Completing the square for a Coulomb-plus-cubic potential in three dimensions

(a) A particle in three dimensions has H = −∇² + V with V = r³ − 1/r (ħ²/2m = 1). E₀ is its lowest energy. Bound E₀ from below by factorizing H, and from above by a trial state.
(b) As in (a), with V = r³ − 6/r.
(c) As in (a), with V = r³ − 10/r.

Bounds are rounded outwards (lower ones down, upper ones up). Gaps, and the percentages by which bounds miss, come from the rounded numbers as printed.

(a) The ground state has no node, so work among radial states. Here ∇²ψ = ψ″ + 2ψ′/r, with weight r².

For real W(r), integrating ‖ψ′ + Wψ‖² by parts gives H = A†A + U, with A = d/dr + W and U = V + div W − W², where div W = W′ + 2W/r (it is enough to treat ψ that vanish near r = 0). As A†A ≥ 0, E₀ ≥ inf U, and a number lies under U if the difference can be written with no negative term.

With W = a, U = r³ − a² + (2a − 1)/r, and inf U is largest near a = 1.21. For W = 1,
  div W = 2/r and W² = 1
  U = r³ − 1 + 1/r
  r(U − 3/4) = r⁴ − 7r/4 + 1 = (r² − 7/12)² + (7/6)(r − 3/4)² + 1/288 ≥ 0
so E₀ ≥ 3/4 = 0.75.

With W = br + a/r, U = r³ − b²r² + 3b − 2ab − 1/r + (a − a²)/r², and inf U is largest near a = 0.170 and b = 1.42. For W = 7r/5 + 11/(60r),
  div W = 21/5 + 11/(60r²) and W² = 49r²/25 + 77/150 + 121/(3600r²)
  U = r³ − 49r²/25 + 553/150 − 1/r + 539/(3600r²)
  r²(U − 37/20) = r⁵ − 49r⁴/25 + 551r²/300 − r + 539/3600 = (r − 1/3)²[r(r − 6/5)² + (83/75)(r − 181/166)² + 323/76775] + (289/24975)(r − 35/68)² ≥ 0
so E₀ ≥ 37/20 = 1.85.

Upper bound. The mean energy of any trial state is at least E₀. The state ψ = e^(−a²r²/2) has ⟨rⁿ⁺²⟩/⟨rⁿ⟩ = (n + 3)/(2a²) and ⟨r⟩ = 2/(√π·a), and kinetic energy 3a²/2. So ⟨H⟩ = 3a²/2 + 4/(√π·a³) − 2a/√π, which has a minimum near a = 1.26, and a = 5/4 gives E₀ ≤ 75/32 + 256/(125√π) − 5/(2√π) < 2.089.

So 1.850 ≤ E₀ ≤ 2.089, a gap of 9.9% of the kinetic energy (2.41). Numerically (uncertified) E₀ ≈ 2.0753. On the same scale the lower bounds 0.750 and 1.850 miss it by 55% and 9.3%, and the upper by 0.57%. In the numerical state, and for the last W, ⟨A†A⟩ makes up 17% of E₀ − 37/20 and ⟨U − 37/20⟩ the other 83%.

(b) With W = a, U = r³ − a² + (2a − 6)/r, and inf U is largest near a = 3.02. For W = 76/25,
  div W = 152/(25r) and W² = 5776/625
  U = r³ − 5776/625 + 2/(25r)
  r(U + 9) = r⁴ − 151r/625 + 2/25 = (r − 2/5)²(r² + 4r/5 + 12/25) + 9r/625 + 2/625 ≥ 0
so E₀ ≥ −9.

With W = br + a, U = r³ − b²r² − 2abr + 3b − a² + (2a − 6)/r, and inf U is largest near a = 3.00 and b = 0.118. For W = r/6 + 3,
  div W = 1/2 + 6/r and W² = r²/36 + r + 9
  U = r³ − r²/36 − r − 17/2
  U + 89/10 = r³ − r²/36 − r + 2/5 = (r − 2/3)²(r + 1/28) + (80/63)(r − 11/20)² ≥ 0
so E₀ ≥ −89/10 = −8.9.

Upper bound. The state ψ = e^(−ar) has ⟨rⁿ⁺¹⟩/⟨rⁿ⟩ = (n + 3)/(2a), and kinetic energy a². So ⟨H⟩ = a² + 15/(2a³) − 6a, which has a minimum near a = 3.12, and a = 16/5 gives E₀ ≤ 256/25 + 1875/8192 − 96/5 < −8.7311.

A more flexible state does better. Take ψ = (1 + 5r/6)φ with φ = e^(−15r/4), so that ψ′/φ = −25r/8 − 35/12. Averaging over the normalized φ², ⟨rⁿ⁺¹⟩/⟨rⁿ⟩ = 2(n + 3)/15, so ⟨1/r⟩ = 15/4, ⟨r⟩ = 2/5, ⟨r²⟩ = 16/75, ⟨r³⟩ = 32/225, ⟨r⁴⟩ = 128/1125 and ⟨r⁵⟩ = 1792/16875. Then
  norm = ⟨25r²/36 + 5r/3 + 1⟩ = 4/27 + 2/3 + 1 = 49/27
  kinetic = ⟨625r²/64 + 875r/48 + 1225/144⟩ = 25/12 + 175/24 + 1225/144 = 2575/144
  potential = ⟨25r⁵/36 + 5r⁴/3 + r³ − 25r/6 − 10 − 6/r⟩ = 448/6075 + 128/675 + 32/225 − 5/3 − 10 − 45/2 = −410197/12150
and E₀ ≤ (2575/144 − 410197/12150)/(49/27) = −31499/3600 < −8.7497.

So −8.9000 ≤ E₀ ≤ −8.7497, a gap of 1.6% of the kinetic energy (9.65). Numerically (uncertified) E₀ ≈ −8.75465. On the same scale the lower bounds −9.0000 and −8.9000 miss it by 2.5% and 1.5%, and the upper bounds −8.7311 and −8.7497 by 0.24% and 0.051%. In the numerical state, and for the last W, ⟨A†A⟩ makes up 4% of E₀ + 89/10 and ⟨U + 89/10⟩ the other 96%.

(c) With W = br + a, U = r³ − b²r² − 2abr + 3b − a² + (2a − 10)/r, and inf U is largest near a = 5.00 and b = 0.0268. For W = r/40 + 5,
  div W = 3/40 + 10/r and W² = r²/1600 + r/4 + 25
  U = r³ − r²/1600 − r/4 − 997/40
  U + 999/40 = r³ − r²/1600 − r/4 + 1/20 = r(r − 1/4)² + (125/256)(r − 8/25)² + 71r²/6400 ≥ 0
so E₀ ≥ −999/40 = −24.975.

Upper bound. The state ψ = e^(−ar) has ⟨rⁿ⁺¹⟩/⟨rⁿ⟩ = (n + 3)/(2a), and kinetic energy a². So ⟨H⟩ = a² + 15/(2a³) − 10a, which has a minimum near a = 5.02, and a = 5 gives E₀ ≤ 25 + 3/50 − 50 = −1247/50 = −24.94.

So −24.975 ≤ E₀ ≤ −24.940, a gap of 0.14% of the kinetic energy (25.2). Numerically (uncertified) E₀ ≈ −24.9408. On the same scale the lower bound misses it by 0.14%, and the upper by 0.0032%. In the numerical state, ⟨A†A⟩ makes up 1% of E₀ + 999/40 and ⟨U + 999/40⟩ the other 99%.